Laser alignment of dimethylsilane at 50 GW/cm²

Treat dimethylsilane (SMILES C[SiH2]C) as a rigid rotor with polarizabilities 9.04, 8.08 and 7.47 Å³ along its principal axes of inertia a, b and c (B3LYP/def2-SVPD), in a linearly polarized, nonresonant laser. With no angular momentum about the polarization, a state is a function of the polarization's direction n = (x, y, z) in that frame. In GHz, with L = −i n×∇ on the unit sphere, rounded rotational constants, a coupling of 0.3163 per Å³·GW/cm² and an isotropic shift dropped,

H = 16.6 L_x² + 5.78 L_y² + 4.79 L_z² − 24.8x² − 9.6y².

Ignoring nuclear spin, bound the ground level E, the distance δ to the lowest level that is odd under n → −n, and the alignment ⟨x²⟩. All claims are about this model, not about experiment.

Bounds, including derived ones, are rounded outwards (lower ones down, upper ones up). Percentages come from the printed numbers.

Write X = x², Y = y² and Z = z², so that X + Y + Z = 1. Since ‖(iL_x − w·yz)ψ‖² ≥ 0, L_x² ≥ w(Z − Y) − w²YZ for any real w, and cyclically for the other axes. The choices w = (−0.168, 1.295, −1.127) give

16.6 L_x² ≥ −2.7888(Z − Y) − 0.4685184YZ,
5.78 L_y² ≥ 7.4851(X − Z) − 9.6932045ZX,
4.79 L_z² ≥ −5.39833(Y − X) − 6.08391791XY,

so H ≥ U ≈ −11.9166X − 12.2095Y − 10.2739Z − 0.4685YZ − 9.6932ZX − 6.0839XY. A quadratic on a triangle is lowest at a corner, or at a stationary point of an edge or of the inside. The corners give −11.9166, −12.2095 and −10.2739, and the stationary points −13.5881 at (0.585, 0, 0.415), −13.5876 at (0.476, 0.524, 0) and −13.5906 at (0.532, 0.249, 0.219). Hence E ≥ −13.591, where the potential alone gives −24.8.

The table shows what each square is worth, with the other w's optimized again. If the w's add to zero, U is the local energy of the exponential of a quadratic form, as in Barta's method. Slack is the distance to the best upper bound below, −12.736451, relative to the zero-point energy 12.1.

choice | bound | slack
all three free | −13.591 | 7.1%
sum zero: (−0.168, 1.3, −1.132) | −13.591 | 7.1%
without 16.6 L_x² | −13.86 | 9.3%
without 5.78 L_y² | −15.93 | 26%
without 4.79 L_z² | −15.45 | 22%

Here the third free parameter gains almost nothing over Barta's form.

From above, a constant has energy −34.4/3, so E ≤ −11.466, too high by 10% of the zero-point energy. To converge, keep the spherical harmonics of one parity up to degree J (Ritz's upper bound), and among the rest replace the potential by −24.8. That lowers H and leaves only degree J + 2 coupled, while higher degrees lie above 4.79(J + 4)(J + 5) − 24.8.

J (even, odd) | E | odd level | δ | time
0, 1 | [−13.3, −11.4] | [−6.85, −6.22] | [4.5, 7.1] | 9 ms
2, 3 | [−12.738, −12.725] | [−6.7410, −6.7391] | [5.984, 5.999] | 10 ms
4, 5 | [−12.736465, −12.736451] | [−6.7408014, −6.7408002] | [5.99564, 5.99567] | 10 ms

This passes the three squares at J = 0. Without the laser δ would be 10.57, so it is now 0.57 of that. E is concave in the coefficient 24.8 of −x², with slope −⟨x²⟩. It is at least −12.64492 at 24.6 and −12.82829 at 25, and at most −12.73645 midway. So (−12.64492 + 12.73645)/0.2 ≤ ⟨x²⟩ ≤ (−12.73645 + 12.82829)/0.2, and the a axis of dimethylsilane has 0.4576 ≤ ⟨x²⟩ ≤ 0.4592. The last Ritz state has means (0.458, 0.28, 0.261) for (X, Y, Z), uncertified.

Gaps and ratios use the printed bounds unless stated. Intermediate decimals and uncertified values are each rounded from full precision.